Zero-point energy of ²⁰⁵Tl¹⁴N from local energies

The ³Π state of ²⁰⁵Tl¹⁴N, not rotating and with electron spin ignored, is modelled in cm⁻¹ on the whole line by

H = −5.144 d²/dx² + V, V = 9660y² + 2500y³ + 1000y⁴, y = 1 − e⁻ˣ < 1.

Here x = 2(r − 2.168) for a bond length r in Å, and the reduced mass 13.108 u gives the kinetic coefficient K = 5.144. V was fitted to CCSD(T)/def2-TZVPP energies from 1.91 to 2.64 Å (rms error 3 cm⁻¹ about its unrounded minimum) and made to keep a single well outside that range; the rounded numbers define H.

Enclose the lowest eigenvalue E₀, and test the spectroscopic formulas for ²⁰⁵Tl¹⁴N against it. All claims are about this model, not about experiment.

Bounds, including any figure marked "at least", are rounded outwards (lower ones down, upper ones up). Slacks and percentages come from the printed numbers.

Expanding, V = 9660(x² − 0.7412x³ + 0.2987x⁴ + …). Perturbation theory then gives levels Y₀₀ + ωₑ(v + ½) − ωₑxₑ(v + ½)², with ωₑ = 2√(5.144·9660) = 445.82974, ωₑxₑ = 2.99434 and Dunham's constant Y₀₀ = −0.04208.

A Morse curve D(y − η)² has levels (2v + 1)√(KD)(1 − η) − K(v + ½)². With D = 8144.8 and η = −0.00363, V minus that curve is about −0.10732 − 59.131y + 1515.2y² + 2500y³ + 1000y⁴, which is at least −0.67 (lowest at y = 0.019). So

E₀ ≥ √(5.144·8144.8)·1.00363 − 5.144/4 − 0.67 ≥ 203.47.

For A = d/dx + W(y), H = K A†A + U with U = V − KW² + K(1 − y)dW/dy, so E₀ ≥ min U. A linear W repeats the Morse comparison. A term wy² in W would cancel the 2500y³ at w ≈ 5.61, and keeps U bounded below for |w| < √(1000/5.144) = 13.9. Take

W = −0.3708 + 43.3y + 5.57y²,
U ≈ 222.028 − 0.2506y − 20.49y² + 18.73y³ + 840.4y⁴.

U has minima 221.904 at y = −0.116 and 221.900 at y = 0.106, so E₀ ≥ 221.89. That removes 99% of the Morse bound's slack. It is still 0.24 under the best upper bound below, 222.1273884. In an uncertified grid solution the discarded K⟨A†A⟩ accounts for 0.00067 cm⁻¹, and the rest is the mean of U above the bound.

From above, take φ = exp(−43.09x − 43.4e⁻ˣ). Integrating by parts, 86.8⟨yⁿ⁺¹⟩ = (0.62 − n)⟨yⁿ⟩ + n⟨yⁿ⁻¹⟩, so ⟨y⟩ = 0.007143, ⟨y²⟩ = 0.01148947, ⟨y³⟩ = −1.81×10⁻⁵ and ⟨y⁴⟩ = 0.0003976. The kinetic energy is 5.144·43.09/2, and

E₀ ≤ ⟨H⟩ ≈ 110.8275 + 110.9882 − 0.0452 + 0.3976, at most 222.169.

The local energy Hφ/φ ≈ 222.755 − 84.83y − 29.03y² + 2500y³ + 1000y⁴ has variance σ² = 55.101. Also V ≥ 8230(y + 0.011)² − 7, which puts E₁ above 605.4. Temple's inequality, E₀ ≥ ⟨H⟩ − σ²/(E₁ − ⟨H⟩), then lowers ⟨H⟩ by 55.101/(605.4 − 222.169) ≈ 0.1438, to E₀ ≥ 222.024.

Now multiply φ by a polynomial F(y). Any positive ψ gives Barta's bound E₀ ≥ min Hψ/ψ, which is the factorization with W = −ψ′/ψ; a linear program chooses F for it. Temple's bound uses the F of lowest energy (Ritz's). Each slack is the distance below 222.1273884, relative to the anharmonic shift |E₀ − ωₑ/2| = 0.787.

degree ≤ | Barta | slack | Temple | slack | Ritz (upper) | time
0 | −3840.15 | 516000% | 222.024 | 13% | 222.169 | 200 ms
2 | −501.49 | 91900% | 222.033 | 12% | 222.167 | 400 ms
4 | 220.75 | 175% | 222.12683 | 0.071% | 222.12750 | 500 ms
6 | 222.027 | 13% | 222.1273794 | 0.0011% | 222.1273898 | 600 ms
8 | 222.1247 | 0.34% | 222.1273880 | 5.1×10⁻⁵% | 222.1273884 | 1.3 s

Barta's certificate for degree ≤ 6 is F = 1 + 0.062y + 0.0812y² − 1.812y³ − 1.92y⁴ − 0.78y⁵ + 3.7y⁶. Its local energy dips to 222.028 at y = −0.238, 222.028 at y = −0.033 and 222.030 at y = 0.140, while φ has an rms width of 0.11 in y. Sturm's theorem shows that neither F nor (H − 222.027)(Fφ)/φ has a root with y ≤ 1.

Barta's bound passes Temple's for φ alone at degree 6. For ²⁰⁵Tl¹⁴N the best enclosure is 222.1273880 ≤ E₀ ≤ 222.1273884 cm⁻¹. Hence ωₑ/2 = 222.915 is too high by at least 0.78, ωₑ/2 − ωₑxₑ/4 = 222.1663 is too high by at least 0.038 and ωₑ/2 − ωₑxₑ/4 + Y₀₀ = 222.12421 is too low by at least 0.0031.

Gaps and ratios use the printed bounds unless stated. Intermediate decimals and uncertified values are each rounded from full precision, but the tested formulas use the printed constants. The final lower bound is the table's at degree 8, and the worked certificates are lower rungs.